Consistent marginals for the spin-(3/2, ½) Heisenberg two-leg ladder

Each cell n ∈ ℤ has spins aₙ and bₙ of lengths 3/2 and ½ (ħ = 1), and

H = Σₙ [aₙ·aₙ₊₁ + bₙ·bₙ₊₁ + aₙ·bₙ].

Bound the ground-state energy per cell, e, by requiring a cluster's density matrix to look translation invariant.

Gaps and percentages come from the printed, rounded numbers, unless stated otherwise.

On the consecutive sites a₁, b₁, a₂, b₂, a₃ (written a₁…a₃), sharing each term equally among its copies gives

K = (1/2) (a₁·a₂ + a₂·a₃ + a₁·b₁ + a₂·b₂) + b₁·b₂,

whose translates add up to H. The lowest sectors of K begin at −3.504 for total spin ½ (8 multiplets), −4.29563 for 3/2 (13) and −3.160 for 5/2 (12). So e ≥ −4.2957 (bounds are verified and rounded outwards). Averaged over translations, the true state has the same reduced density matrix (marginal) on a₁b₁a₂ and a₂b₂a₃, and minimizing ⟨K⟩ under that condition raises the bound to −4.2596. To see what matters, each row below requires one more operator to have the same mean on all its copies in the cluster. Each was picked for its gain and simplicity, from up to 13 tried at that step. Any last rows that gained almost nothing are left out.

operator | copies' means in the previous optimal density matrix | e ≥ | part of the full gain so far | lost if only this row is dropped (from unrounded values)
aₙ·bₙ | −0.96, −0.85 | −4.2820 | 38% | 81%
bₙ·aₙ₊₁ | 0.692, 0.644 | −4.2612 | 96% | 62%
aₙ·aₙ₊₁ | −2.85, −2.95 | −4.2597 | 99.7% | 4%

The multipliers of these conditions add terms that cancel between translates. Rounded, they give the certificate

K′ = 0.52 a₁·a₂ + 0.48 a₂·a₃ + b₁·b₂ + 0.22 a₁·b₁ + 0.78 a₂·b₂ + 0.66 b₁·a₂ − 0.66 b₂·a₃.

The lowest sectors of K′ begin at −3.398 for total spin ½, −4.259803 for 3/2 and −4.258 for 5/2. So e ≥ −4.2599. The last row's −4.2597 uses the multipliers before rounding, and the full −4.2596 uses all the conditions, in separate certificates.

On b₁…a₄, equal shares give −4.2072, and equal marginals on b₁…a₃ and b₂…a₄ give −4.1805.

operator | copies' means in the previous optimal density matrix | e ≥ | part of the full gain so far | lost if only this row is dropped (from unrounded values)
bₙ·aₙ₊₁ | 0.675, 0.663, 0.728 | −4.1899 | 65% | 75%
bₙ·bₙ₊₁ | −0.322, −0.385 | −4.1873 | 75% | under 0.1%
{aₙ·aₙ₊₁, aₙ₊₁·bₙ} (anticommutator) | −4.16, −4.05 | −4.1857 | 81% | 9%
bₙ·aₙ₊₂ | −0.626, −0.693 | −4.1819 | 95% | 12%
aₙ·aₙ₊₁ | −2.847, −2.804 | −4.1816 | 96% | 2%
(bₙ·bₙ₊₁)(aₙ₊₁·aₙ₊₂) | 1.021, 1.029 | −4.1814 | 97% | 0.5%

Rounded, the multipliers of these conditions give

K″ = 0.48 a₂·a₃ + 0.52 a₃·a₄ + 0.52 b₁·b₂ + 0.48 b₂·b₃ + 0.5 a₂·b₂ + 0.5 a₃·b₃ + 0.22 b₁·a₂ − 0.86 b₂·a₃ + 0.64 b₃·a₄ − 0.04 {a₂·a₃, a₃·b₂} + 0.04 {a₃·a₄, a₄·b₃} + 0.1 b₁·a₃ − 0.1 b₂·a₄ − 0.04 (b₁·b₂)(a₂·a₃) + 0.04 (b₂·b₃)(a₃·a₄).

The lowest sectors of K″ begin at −4.046 for total spin 0, −4.178 for 1 and −4.1818 for 2. So e ≥ −4.1818. The last row's −4.1814 uses the multipliers before rounding, and the full −4.1805 uses all the conditions, in separate certificates.

Matrix-product states of bond dimension χ give e ≤ −3.779 (χ = 2), −3.917 (χ = 4), −3.975 (χ = 8), −3.994 (χ = 16) and −3.999 (χ = 32). The best product state found has −3.250, so the correlation energy is about 0.749. The table's three lower bounds impose no condition, equal means for the terms of H, and equal marginals. The gap from the third to −3.999 is given relative to the correlation energy.

best cluster tried of each length | states | no condition | terms of H | marginals | gap | time
a₁…b₂ | 64 | −4.975 | −4.975 | −4.975 | 130% | 0.3 s
a₁…a₃ | 256 | −4.2957 | −4.282 | −4.2596 | 35% | 0.1 s
b₁…a₄ | 512 | −4.2072 | −4.203 | −4.1805 | 24% | 0.2 s
a₁…a₄ | 2048 | −4.258 | −4.179 | −4.166 | 22% | 0.6 s
a₁…b₄ | 4096 | −4.280 | −4.168 | −4.166 | 22% | 2 s

Hence −4.166 ≤ e ≤ −3.999. The lower bound comes from the marginals on a₁…a₄, by a separate certificate that is not printed. On a₁…b₄, operators outside H close 1% of the gap left at −4.168.

uncertified mean | optimum on 5 spins | on 8 | trial state
aₙ·aₙ₊₁ | −2.906 | −2.830 | −2.685
bₙ·bₙ₊₁ | −0.472 | −0.352 | −0.328
aₙ·bₙ | −0.882 | −0.984 | −0.986
bₙ·aₙ₊₁ | 0.681 | 0.709 | 0.688

The optimum has entropy 2.10 bits on a₁…a₃ but 2.73 on a₁b₁a₂, a drop that no translation-invariant state can have. On a₁…b₄ the drop is 2.2 bits.